Raising a lower bound with batches of operators: 7 electrons in 7 orbitals of the radical [CH]=C=C

The radical C₃H₃ (SMILES [CH]=C=C, with its heavy atoms numbered from the left). Bond lengths in Å: C1–C2 1.22; C2–C3 1.35; C3–H5 1.08. We keep 7 electrons in 7 localized ROHF/cc-pVDZ orbitals of the doublet, and freeze the other 14. Filled in the mean field: 1 = σ(C2–C3), 2 = σ(C3–H5), 3 = π(C1–C2). Half filled: 4 = p(C1) − p(C3). Empty: 5 = π*(C1–C2), 6 = σ*(C3–H5), 7 = σ*(C2–C3).

Let a_p and b_p remove an up and a down electron from orbital p, and E_pq = a_p†a_q + b_p†b_q. Then H = Σ h_pq E_pq + ½ Σ (pq|rs) (E_pq E_rs − δ_qr E_ps) is defined by these rounded integrals, with h_pq = h_qp and (pq|rs) = (qp|rs) = (rs|pq). Any others are set to zero. That can drop small repulsion integrals, apart from their mean field, which we add to h. With that and the rounding, this H is only a model of the active space. Energies are in millihartree.
h11 = −3680, h22 = −3108, h33 = −2449, h44 = −2575, h55 = −2114, h66 = −2200, h77 = −2462, h12 = −140, h16 = −49, h17 = 87, h26 = −341, h27 = 90, h34 = 325, h35 = 303, h45 = 243, h67 = 40
(11|11) = 758, (11|22) = 409, (11|33) = 412, (11|44) = 445, (11|55) = 442, (11|66) = 414, (11|77) = 694, (22|22) = 701, (22|33) = 249, (22|44) = 419, (22|55) = 270, (22|66) = 642, (22|77) = 440, (33|33) = 442, (33|44) = 319, (33|55) = 453, (33|66) = 247, (33|77) = 405, (44|44) = 440, (44|55) = 338, (44|66) = 410, (44|77) = 455, (55|55) = 489, (55|66) = 268, (55|77) = 443, (66|66) = 642, (66|77) = 445, (77|77) = 692
(12|12) = 15, (13|13) = 33, (14|14) = 34, (15|15) = 26, (16|16) = 17, (17|17) = 149, (24|24) = 33, (26|26) = 152, (27|27) = 22, (34|34) = 69, (35|35) = 109, (37|37) = 17, (45|45) = 67, (46|46) = 21, (47|47) = 25, (57|57) = 32, (67|67) = 23
(11|17) = 13, (11|26) = 99, (11|27) = −35, (11|34) = −80, (11|35) = −110, (11|45) = −54, (22|12) = 23, (22|16) = 27, (22|17) = −84, (22|26) = 8, (22|34) = −88, (22|35) = −16, (22|45) = −97, (33|17) = 62, (33|26) = 37, (33|27) = −20, (33|34) = 40, (33|35) = −41, (33|45) = 37, (44|12) = 9, (44|17) = −66, (44|26) = 87, (44|34) = −65, (44|45) = −67, (55|17) = 71, (55|26) = 45, (55|27) = −20, (55|34) = 37, (55|35) = −42, (55|45) = 37, (66|12) = 16, (66|16) = 20, (66|17) = −90, (66|34) = −86, (66|35) = −17, (66|45) = −94, (77|26) = 110, (77|27) = −25, (77|34) = −77, (77|35) = −102, (77|45) = −67
(12|16) = 14, (12|17) = −13, (12|27) = −12, (12|67) = −14, (13|14) = −27, (13|15) = −21, (13|24) = −10, (13|37) = 12, (13|47) = 13, (13|57) = −30, (14|24) = 16, (14|25) = −8, (14|46) = 12, (14|47) = −25, (14|57) = 21, (15|37) = −19, (15|57) = 23, (16|27) = −12, (16|67) = −17, (17|26) = −37, (17|27) = −9, (17|34) = 40, (17|35) = −54, (17|45) = 46, (17|67) = −8, (23|24) = −10, (24|25) = −14, (24|46) = 22, (24|47) = −12, (24|56) = −11, (25|46) = −10, (26|34) = −26, (26|45) = −30, (26|67) = 9, (27|35) = 9, (27|67) = 18, (34|35) = 32, (34|45) = 62, (35|45) = 28, (37|47) = −9, (37|57) = −15, (46|47) = −9, (46|56) = −10, (47|57) = −11

E₀ is the lowest energy of this finite-basis H for 7 electrons with total spin 1/2. ⟨H⟩ is linear in the moments γ_pq = ⟨E_pq⟩ and Γ(pq|rs) = ⟨E_pq E_rs⟩ − δ_qr γ_ps, the spin-free one- and two-electron reduced density matrices (RDMs). As H is real, we can take the state to be real, with γ_pq = γ_qp and Γ(pq|rs) = Γ(rs|pq) = Γ(qp|sr). Minimizing ⟨H⟩ over all values of the moments that meet a chosen set of necessary conditions is a semidefinite program, and gives a lower bound (the variational 2-RDM method, or bootstrap).

Our operators are the excitations E_pq, the triplet excitations M_pq = √6 b_p†a_q, the singlet pairs S_pq = b_q a_p + b_p a_q, the triplet pairs T_pq = √6 a_q a_p, the hole pairs S† and T†, and c_p = √2 a_p and c†. The square roots only clear fractions. Averaging a state over all directions of its spin leaves γ and Γ unchanged, so we always do so, for trial states too. Then γ and Γ determine the averages of our operators' products.

The N-representability conditions that we impose are:
- Sum rules, two for the number of electrons and one for the total spin: Σ γ_pp = 7, Σ_r Γ(pq|rr) = 6γ_pq and Σ Γ(pq|qp) = −12.
- Box bounds: 0 ≤ γ_pp ≤ 2, 0 ≤ Γ(pp|qq) ≤ 4, and any other γ is within ±1 and Γ within ±2.
- ⟨A†A⟩ ≥ 0 for each single operator A above.
- The square O†O has ⟨O†O⟩ ≥ 0 for every real combination O of the operators in a chosen basis, so that their moment matrix ⟨A†B⟩ is positive semidefinite. It has a block for each type of operator, and the constant 1 counts as type E. Complete blocks give the P (S, T), Q (S†, T†) and G (E, M) conditions.

This H is small enough to diagonalize, so we do that first. To make a trial state, we take the main kets of the exact lowest state, and optimize and round their amplitudes. This trial state, which we don't normalize, gives an upper bound. In its kets, pq creates the singlet pair a_p†b_q† + a_q†b_p†, pp creates a_p†b_p†, and a lone p creates a_p†.
ψ = 200|11 22 33 4⟩ + 31|11 22 45 3⟩ − 24|11 22 55 4⟩ + 22|11 22 44 3⟩ − 17|11 33 66 4⟩ + 15|11 22 35 4⟩ + 13|11 22 33 5⟩ − 11|22 33 77 4⟩ + 9|11 22 44 5⟩ + 6|11 22 55 3⟩ + 6|11 33 46 2⟩ + 5|14 22 33 7⟩ − 5|17 22 33 5⟩ + 5|17 22 44 3⟩ − 3|11 26 44 3⟩ − 3|11 33 56 2⟩ − 3|11 45 66 3⟩ − 3|13 22 57 4⟩ + 3|17 22 35 4⟩ + 3|17 26 33 4⟩ + 2|11 26 33 4⟩ − 2|11 44 66 3⟩ + 2|11 55 66 4⟩ + 2|16 27 33 4⟩ + 2|17 22 33 4⟩ − 2|22 33 55 4⟩ − 2|22 45 77 3⟩ + 2|22 55 77 4⟩ − |11 27 35 4⟩ − |11 33 77 4⟩ − |11 35 66 4⟩ − |12 33 77 4⟩ + |17 22 44 5⟩ − |17 22 55 3⟩
Its energy is U ≈ −12798.814, and its correlation energy, counted from its first ket, is 65. The orbitals hold 1.99, 1.98, 1.92, 1.01, 0.07, 0.02 and 0.01 electrons. By the gap we mean U minus the lower bound, and by a gain or loss a rise or fall of the lower bound. We also solve with complete blocks beforehand, and use that bound and E₀ to judge our progress and decide when to stop.

We start with these operators in the basis:
Complete blocks: E
The bound is then −12887.3.

For a large molecule, one solve for each operator is too slow, so here we add batches of up to 6. A candidate is an operator or small group that would give its block a negative eigenvalue at the minimizer, and its square is that of the lowest eigenvector. In each round we shortlist up to 80 candidates, by cheap estimates that use ψ. Choices are made before rounding, and ties or very near ties are broken arbitrarily. Gains, losses and computed bounds follow from the rounded gaps, so a very small gain or loss shows as zero. Moments, matrix entries, weights and other diagnostics are each rounded from unrounded values, so they can disagree in the last digits, or show as zero when small. Numbers are computed in floating point unless they are called proved. Proved bounds are rounded outwards, and the windows between them come from the printed numbers, as do percentages. By the minimizer we mean the optimal moments, taken near their analytic centre if they aren't unique.

If a square averages to −v at the minimizer, forcing it up to zero should raise the bound by about kv²/2, where k is its stiffness. A new operator often gains more than that, since it allows other squares too. One extra solve gives the stiffness of every square: 1/k = gᵀ(∇²Φ)⁻¹g, where g is the gradient of that average with respect to the independent moments, and Φ = −μ Σ log det is the interior-point solver's barrier, summed over the blocks and scalar inequalities, at the central path's point with μ = gap/200.

Candidates can overlap, if they push the minimizer the same way. With C_ij = g_iᵀ(∇²Φ)⁻¹g_j, the overlap of two is C_ij/√(C_ii C_jj), and a batch's joint estimate is the maximum of w·v − wᵀCw/2 over weights w ≥ 0. We fill batches in several ways: by violation per operator, by estimate per operator, by whatever adds most to the joint estimate per operator, and by estimate within each of the two most promising blocks, if that gives a full batch that is new. To offset the factors √6, we divide the violations in blocks M, T and T† by 3 before comparing them. We then solve again for each batch and keep the best. The gains of single candidates and pairs are shown only for comparison, and the pairs are mostly those with the lowest and highest overlaps.

The dual solution is a certificate: it writes ⟨H⟩ as the bound plus nonnegative terms, such as weighted squares. A term's slack is its value in ψ, so the slacks add up to the gap and show where the bound, or ψ, falls short. In a tight certificate, an operator's square can therefore have a large weight only if the operator nearly annihilates ψ. A certificate's split into squares isn't unique, so squares that we quote in different places can come from different splits.

Round 1. The gap is 88.5.
Terms with most slack, taking at most one from each block: the square of E17 − 0.85 E26 − 0.3 E35 + 0.25 E45 + … with weight 229 has 16; the square of M26 with weight 74 has 3.4.
The off-diagonal moments that lower the minimizer's energy most, relative to ψ, are Γ(26|26) = −0.42 (−0.17 in ψ; coefficient 152 in ⟨H⟩, counting every term with this moment), Γ(35|35) = −0.51 (−0.22 in ψ; coefficient 109 in ⟨H⟩), Γ(17|17) = −0.31 (−0.11 in ψ; coefficient 149 in ⟨H⟩) and Γ(22|45) = 0.28 (0.19 in ψ; coefficient −194 in ⟨H⟩).
The candidates in any of the batches:
add | lowest eigenvector of the enlarged matrix | eigenvalue −v | eigenvector's square in ψ | k | kv²/2 | gain
M17, M71 | M17 − 0.2 M71 | −0.14 | 0.062 | 530 | 5.2 | 9.0
M26, M62 | M26 − 0.2 M62 | −0.27 | 0.10 | 220 | 8.0 | 12.7
M35, M53 | M35 − 0.3 M53 | −0.40 | 0.18 | 35 | 2.8 | 5.5
S22, S66 | S66 + 0.2 S22 | −0.17 | 0.063 | 470 | 6.8 | 10.5
S33, S44, S55 | 0.8 S55 + 0.6 S44 + 0.2 S33 | −0.59 | 0.12 | 43 | 7.5 | 11.5
S22†, S66† | S22† + 0.2 S66† | −0.17 | 0.063 | 470 | 6.8 | 8.1
S33†, S44†, S55† | 0.8 S33† + 0.6 S44† + 0.2 S55† | −0.60 | 0.11 | 52 | 9.4 | 12.5
Some pairs of them:
one | other | overlap | gain from both
M17, M71 | M35, M53 | 0.05 | 18.0
M17, M71 | S22†, S66† | −0.01 | 17.1
M26, M62 | S22, S66 | 0.85 | 12.7
M26, M62 | S22†, S66† | 0.83 | 12.7
The batches:
filled by | candidates | sum of estimates | joint estimate | gain
most violated | S33†, S44†, S55†; S33, S44, S55 | 16.9 | 10 | 16.4
highest estimates | M26, M62; S22, S66; S22†, S66† | 21.6 | 8.4 | 12.7
best joint estimate | M26, M62; S33†, S44†, S55† | 17.4 | 17 | 24.7
block M only | M26, M62; M17, M71; M35, M53 | 16.0 | 15 | 34.0
We keep M17, M26, M35, M53, M62 and M71. To see why M17 and M71 go together, note that M17|22 33 77 4⟩ = −M71|11 22 33 4⟩. These kets have amplitudes −11 and 200 in ψ, so they cancel in M17 − 0.055 M71. Its square averages to 0.0045 in ψ, against 0.022 for M17 alone. The new certificate has M71 in the square of M17 − 0.23 M35 − 0.23 M26 − 0.09 M71 + …, with weight 115, and its cross terms with M71 supply 59 of the coefficient 149 of Γ(17|17) in ⟨H⟩.

Round 2. The gap is 54.5.
Slack in each block or other part of the certificate, leaving out any that rounds to zero: single operators 3, E 47, M 5.
Terms with most slack: the square of E24 + 0.99 E14 − 0.85 E47 + 0.67 E46 + … with weight 39 has 9; the square of M17 − 0.6 M35 − 0.3 M26 + 0.11 M53 + … with weight 61 has 3.5.
Off the diagonal, the energy is lowered most by Γ(22|45) = 0.37 (0.19 in ψ; coefficient −194 in ⟨H⟩), γ34 = −0.161 (−0.127 in ψ; coefficient 650 in ⟨H⟩), Γ(11|45) = 0.37 (0.19 in ψ; coefficient −108 in ⟨H⟩) and Γ(45|45) = −0.21 (0.01 in ψ; coefficient 67 in ⟨H⟩).
The candidates in any of the batches:
add | eigenvector | −v | in ψ | k | kv²/2 | gain
M44 | 0.9 M35 − 0.4 M17 + 0.3 M26 − 0.1 M44 + … | −0.060 | 0.019 | 850 | 1.5 | 2.8
M45, M54 | 0.8 M45 − 0.4 M26 + 0.4 M17 − 0.2 M54 + … | −0.24 | 0.18 | 55 | 1.6 | 3.2
S44, S55 | 0.8 S55 + 0.6 S44 | −0.32 | 0.069 | 43 | 2.2 | 3.0
S33†, S44† | 0.7 S33† + 0.7 S44† | −0.34 | 0.053 | 58 | 3.4 | 4.1
S33†, S44†, S55† | 0.7 S33† + 0.7 S44† + 0.2 S55† | −0.46 | 0.055 | 55 | 5.8 | 7.6
T16†, T26† | 0.7 T16† + 0.7 T26† | −0.13 | 0.018 | 180 | 1.5 | 1.0
Some pairs of them:
one | other | overlap | gain from both
M44 | S33†, S44†, S55† | −0.14 | 10.4
M45, M54 | S44, S55 | 0.59 | 5.9
M45, M54 | S33†, S44† | −0.04 | 8.1
S44, S55 | S33†, S44†, S55† | 0.34 | 8.6
The batches:
filled by | candidates | sum of estimates | joint estimate | gain
most violated | S33†, S44†; S44, S55; M45, M54 | 7.2 | 5.5 | 9.8
highest estimates | S33†, S44†, S55†; M44; S44, S55 | 9.5 | 9.1 | 11.3
best joint estimate | S33†, S44†, S55†; M44; T16†, T26† | 8.8 | 10 | 11.7
We keep M44, S33†, S44†, S55†, T16† and T26†. Note that M35|11 22 45 3⟩ = M44|11 22 33 4⟩. These kets have amplitudes 31 and 200 in ψ, so they cancel in M35 − 0.15 M44. Its square averages to 0.078 in ψ, against 0.16 for M35 alone. The new certificate has M44 in the square of M17 − 0.77 M35 − 0.52 M26 + 0.14 M44 − 0.09 M71 + …, with weight 45, and its cross terms with M44 supply −23 of the coefficient −50 of Γ(14|47) in ⟨H⟩.

Round 3. The gap is 42.8.
The candidates in any of the batches:
add | eigenvector | −v | in ψ | k | kv²/2 | gain
M16 | 0.7 M26 + 0.7 M16 − 0.2 M17 + 0.2 M35 + … | −0.039 | 0.0056 | 300 | 0.2 | 0.3
M34 | 0.7 M35 − 0.5 M17 + 0.4 M26 − 0.2 M34 + … | −0.012 | 0.012 | 930 | 0.1 | 0.3
M45 | 0.8 M45 − 0.4 M26 + 0.3 M17 + 0.3 M35 + … | −0.093 | 0.065 | 150 | 0.6 | 1.6
M54 | 0.7 M35 − 0.6 M26 + 0.4 M17 − 0.1 M54 + … | −0.028 | 0.023 | 770 | 0.3 | 0.9
S44, S55 | 0.8 S55 + 0.6 S44 | −0.16 | 0.068 | 56 | 0.7 | 0.8
S11† | 0.7 S11† + 0.6 S44† + 0.2 S33† + 0.2 S55† | −0.29 | 0.084 | 46 | 1.9 | 2.3
S12† | 0.7 S44† + 0.7 S12† + 0.05 S55† | −0.086 | 0.025 | 77 | 0.3 | 0.3
S22† | 0.7 S44† + 0.7 S22† + 0.05 S55† + … | −0.21 | 0.037 | 45 | 1.0 | 1.3
S34† | 0.7 S34† − 0.7 S44† + 0.2 S33† + … | −0.064 | 0.022 | 130 | 0.3 | 1.2
S45† | 0.8 S44† + 0.5 S33† + 0.3 S45† + 0.1 S55† | −0.089 | 0.045 | 460 | 1.8 | 2.5
S77† | 0.8 S33† + 0.5 S44† + 0.1 S55† + 0.1 S77† | −0.041 | 0.073 | 510 | 0.4 | 0.7
Some pairs of them:
one | other | overlap | gain from both
M34 | S45† | −0.21 | 2.9
M45 | M54 | 0.35 | 2.5
M45 | S45† | 0.35 | 3.5
S45† | S77† | 0.03 | 3.3
The batches:
filled by | candidates | sum of estimates | joint estimate | gain
most violated | S11†; S22†; S45†; S12†; S44, S55 | 5.7 | 5.0 | 6.6
highest estimates | S11†; S45†; S22†; M45; S77†; M54 | 6.0 | 5.4 | 10.0
best joint estimate | S11†; S45†; S22†; M54; M34; M16 | 5.3 | 5.8 | 7.5
block S† only | S11†; S45†; S22†; S77†; S12†; S34† | 5.7 | 5.2 | 12.0
We keep S11†, S12†, S22†, S34†, S45† and S77†.

Round 4. The gap is 30.8.
Terms with most slack: the square of E46 + 0.96 E24 + 0.73 E14 − 0.73 E47 + … with weight 42 has 3.7; the square of S44† + 0.62 S11† + 0.59 S33† − 0.43 S34† + … with weight 26 has 2.1; the square of M26 + 0.46 M17 − 0.4 M35 − 0.13 M62 + … with weight 44 has 1.0.
The candidates in any of the batches:
add | eigenvector | −v | in ψ | k | kv²/2 | gain
M45 | 0.7 M26 − 0.6 M45 − 0.5 M17 + 0.1 M35 + … | −0.037 | 0.029 | 350 | 0.2 | 1.0
M54 | 0.7 M35 − 0.6 M26 + 0.4 M17 − 0.1 M54 + … | −0.027 | 0.023 | 950 | 0.3 | 0.8
S44, S55 | 0.7 S55 + 0.7 S44 | −0.10 | 0.069 | 51 | 0.3 | 0.3
S44, S55, S66 | 0.7 S44 + 0.6 S55 + 0.5 S66 | −0.16 | 0.060 | 40 | 0.5 | 0.6
S13†, S14†, S47†, S57† | 0.7 S13† − 0.7 S14† + 0.1 S47† − 0.08 S57† | −0.035 | 0.0072 | 640 | 0.4 | 0.6
S13†, S14†, S57† | 0.7 S13† − 0.7 S14† − 0.08 S57† | −0.026 | 0.0076 | 690 | 0.2 | 0.4
S26† | 0.7 S26† − 0.6 S44† + 0.4 S11† − 0.09 S45† + … | −0.012 | 0.0050 | 1100 | 0.1 | 0.3
S35† | 0.7 S44† − 0.7 S35† + 0.2 S11† + 0.2 S45† + … | −0.041 | 0.021 | 650 | 0.5 | 1.1
S66† | 0.7 S22† + 0.7 S11† + 0.3 S44† + 0.2 S66† + … | −0.089 | 0.063 | 410 | 1.6 | 2.0
Some pairs of them:
one | other | overlap | gain from both
M45 | S13†, S14†, S57† | 0.35 | 1.2
M54 | S44, S55 | −0.01 | 1.1
S44, S55 | S35† | 0.40 | 1.1
S13†, S14†, S57† | S35† | −0.31 | 2.0
The batches:
filled by | candidates | sum of estimates | joint estimate | gain
most violated | S66†; S44, S55, S66; S35†; S26† | 2.7 | 2.3 | 3.5
highest estimates | S66†; S35†; M54; M45; S44, S55 | 2.9 | 2.8 | 4.9
best joint estimate | S66†; S35†; M54; S13†, S14†, S57† | 2.6 | 3.2 | 5.0
block S† only | S66†; S35†; S13†, S14†, S47†, S57† | 2.5 | 3.1 | 4.5
We keep M54, S13†, S14†, S35†, S57† and S66†.

Round 5. The gap is 25.77.
Slack by part: single operators 1.4, E 19.0, M 1.8, S† 3.4, T† 0.2.
Off the diagonal, the energy is lowered most by Γ(26|26) = −0.24 (−0.17 in ψ; coefficient 152 in ⟨H⟩), Γ(17|17) = −0.14 (−0.11 in ψ; coefficient 149 in ⟨H⟩) and Γ(35|35) = −0.27 (−0.22 in ψ; coefficient 109 in ⟨H⟩).
The candidates in any of the batches:
add | eigenvector | −v | in ψ | k | kv²/2 | gain
M11, M22, M45, M55 | 0.7 M55 − 0.5 M22 + 0.4 M45 − 0.3 M26 + … | −0.068 | 0.050 | 180 | 0.42 | 1.08
M16 | 0.6 M26 + 0.6 M16 + 0.4 M35 − 0.3 M17 + … | −0.024 | 0.0078 | 470 | 0.14 | 0.37
M22, M45, M55 | 0.7 M55 − 0.5 M22 + 0.4 M45 − 0.3 M26 + … | −0.062 | 0.059 | 150 | 0.29 | 0.79
M43 | 0.8 M35 + 0.4 M17 − 0.3 M26 − 0.07 M43 + … | −0.014 | 0.013 | 1700 | 0.17 | 0.36
M45 | 0.8 M26 − 0.5 M45 − 0.3 M17 + 0.1 M35 + … | −0.022 | 0.029 | 430 | 0.10 | 0.46
S44, S67, S77 | 0.7 S77 − 0.6 S67 + 0.5 S44 | −0.062 | 0.019 | 77 | 0.15 | 0.25
S15† | 0.7 S14† + 0.6 S15† − 0.3 S13† + 0.04 S57† | −0.0080 | 0.010 | 1400 | 0.04 | 0.05
S17† | 0.6 S35† − 0.5 S17† + 0.4 S22† − 0.4 S44† + … | −0.010 | 0.0091 | 1700 | 0.09 | 0.32
S23†, S24† | 0.7 S24† − 0.7 S23† + 0.3 S13† + 0.1 S14† + … | −0.039 | 0.0056 | 210 | 0.16 | 0.22
S24† | 0.8 S24† + 0.6 S14† + 0.1 S13† + … | −0.015 | 0.0078 | 1000 | 0.11 | 0.15
S26† | 0.7 S26† + 0.6 S11† − 0.3 S44† − 0.3 S22† + … | −0.013 | 0.0041 | 740 | 0.06 | 0.22
S37† | 0.8 S14† − 0.5 S13† − 0.3 S37† + 0.06 S57† | −0.0069 | 0.0069 | 2700 | 0.06 | 0.17
S47† | 0.8 S14† − 0.6 S13† − 0.1 S47† + 0.06 S57† | −0.0085 | 0.0061 | 4400 | 0.16 | 0.25
T17† | 0.7 T17† − 0.7 T26† − 0.2 T16† | −0.011 | 0.0046 | 2300 | 0.14 | 0.35
Some pairs of them:
one | other | overlap | gain from both
M43 | S47† | 0.28 | 0.56
S26† | T17† | −0.13 | 0.58
S37† | S47† | 0.54 | 0.29
The batches:
filled by | candidates | sum of estimates | joint estimate | gain
most violated | S44, S67, S77; S23†, S24†; S26† | 0.37 | 0.38 | 0.60
highest estimates | M43; S47†; T17†; M16; S24†; M45 | 0.82 | 0.77 | 1.96
best joint estimate | M43; T17†; M16; M22, M45, M55 | 0.74 | 0.80 | 2.03
block M only | M43; M16; M11, M22, M45, M55 | 0.73 | 0.73 | 2.03
block S† only | S47†; S24†; S17†; S37†; S26†; S15† | 0.52 | 0.41 | 1.31
We keep M16, M22, M43, M45, M55 and T17†.

Round 6. The gap is 23.74.
The candidates in any of the batches:
add | eigenvector | −v | in ψ | k | kv²/2 | gain
M11 | 0.7 M11 + 0.6 M22 − 0.2 M55 − 0.2 M45 + … | −0.032 | 0.016 | 540 | 0.28 | 0.35
M12 | 0.7 M22 + 0.7 M12 + 0.2 M17 + 0.1 M55 + … | −0.030 | 0.019 | 530 | 0.24 | 0.26
M33 | 0.8 M22 − 0.4 M33 + 0.2 M17 + 0.1 M35 + … | −0.015 | 0.026 | 930 | 0.10 | 0.43
M34 | 0.8 M26 − 0.3 M17 − 0.3 M34 − 0.3 M45 + … | −0.0092 | 0.015 | 930 | 0.04 | 0.17
M66 | 0.7 M66 − 0.6 M55 + 0.3 M22 − 0.2 M45 + … | −0.013 | 0.037 | 410 | 0.03 | 0.18
M77 | 0.6 M22 − 0.5 M77 − 0.5 M55 − 0.2 M45 + … | −0.010 | 0.028 | 520 | 0.03 | 0.07
S44, S66, S77 | 0.7 S77 + 0.6 S44 + 0.4 S66 | −0.080 | 0.034 | 49 | 0.16 | 0.22
S15† | 0.7 S15† + 0.7 S14† − 0.3 S13† + 0.04 S57† | −0.012 | 0.010 | 1400 | 0.10 | 0.10
S15†, S37† | 0.7 S14† + 0.6 S15† − 0.3 S13† − 0.3 S37† + … | −0.018 | 0.0076 | 1500 | 0.24 | 0.25
S16† | 0.7 S16† − 0.5 S44† − 0.4 S11† + 0.2 S35† + … | −0.010 | 0.016 | 1100 | 0.06 | 0.20
S17† | 0.6 S17† − 0.5 S22† − 0.5 S35† + 0.2 S34† + … | −0.010 | 0.010 | 1600 | 0.08 | 0.27
S26† | 0.7 S26† + 0.6 S11† − 0.4 S44† + 0.1 S35† + … | −0.015 | 0.0043 | 750 | 0.08 | 0.26
S47† | 0.8 S14† − 0.6 S13† − 0.08 S47† + 0.06 S57† | −0.0063 | 0.0053 | 6700 | 0.13 | 0.19
Some pairs of them:
one | other | overlap | gain from both
M34 | S26† | 0.06 | 0.38
M66 | M77 | 0.40 | 0.36
M66 | S16† | −0.11 | 0.39
S15†, S37† | S47† | 0.42 | 0.32
The batches:
filled by | candidates | sum of estimates | joint estimate | gain
most violated | S44, S66, S77; S26†; S15†; M11 | 0.62 | 0.52 | 0.84
highest estimates | M11; M12; S47†; S15†, S37†; M33 | 0.99 | 0.64 | 1.09
best joint estimate | M11; S47†; M12; S15†, S37†; M66 | 0.92 | 0.65 | 0.98
block M only | M11; M12; M33; M34; M66; M77 | 0.72 | 0.51 | 2.49
block S† only | S47†; S15†, S37†; S26†; S17†; S16† | 0.59 | 0.49 | 1.04
We keep M11, M12, M33, M34, M66 and M77. The new certificate has M33 in the square of M22 + 0.77 M66 − 0.42 M33 − 0.24 M55 + …, with weight 31.

With 36 operators added, the bound is −12820.06 and the gap is 21.25. We stop here, because none of the batches that we try next would close even a twentieth of the gap.

To judge what completing one block would gain, we can add up kv²/2 over the negative eigenvectors that it would have at the last minimizer:
block | lowest eigenvalue | Σ kv²/2 | gain
M | −0.060 | 0.60 | 1.29
S | −0.15 | 1.1 | 3.59
S† | −0.037 | 0.57 | 1.12
T | −0.019 | 0.14 | 0.71
T† | −0.014 | 0.09 | 0.17
Completing every block, which gives all of P, Q and G, would leave a gap of 16.23. Adding the T1 and T2 conditions as well, ⟨O†O + OO†⟩ ≥ 0 for every cubic O, would leave 3.96.

The sum-of-squares certificate for the conditions that we chose, rounded to rational numbers and verified in exact arithmetic, proves E₀ ≥ −12820.07. These are some of its main squares:
weight | operator | slack
516 | E17 + 0.14 E55 − 0.14 E35 + 0.13 E33 + … | 1.1
419 | E66 + 0.94 E22 + 0.47 E44 − 2.97 + … | 0.5
367 | E26 + 0.1 E62 − 0.09 E45 − 0.07 E34 + … | 0.6
206 | E55 + 0.95 E33 + 0.48 E34 − 2.39 + … | 0.8
148 | E35 + 0.15 E53 + 0.15 E45 − 0.29 + … | 0.5
75 | E45 + 0.71 E34 − 0.52 E44 + 0.65 + … | 0.9
The sum E33 + E55 counts the electrons in π(C1–C2) and π*(C1–C2) together, and that number fluctuates much less than its parts: its variance is 0.021 in ψ, against 0.10 for E55 alone.
The sum E22 + E66 counts the electrons in σ(C3–H5) and σ*(C3–H5) together, and that number fluctuates much less than its parts: its variance is 0.00023 in ψ, against 0.031 for E66 alone.
Note that E26|11 33 66 4⟩ = E62|11 22 33 4⟩. These kets have amplitudes −17 and 200 in ψ, so they cancel in E26 + 0.085 E62. Its square averages to 0.0021 in ψ, against 0.016 for E26 alone.

With the trial state, we have proved −12820.07 ≤ E₀ ≤ −12798.81, a window of 21.26, or 33% of ψ's correlation energy. Our earlier diagonalization gave E₀ ≈ −12801.06, so the lower bound is off by 19.01 and the upper by 2.25.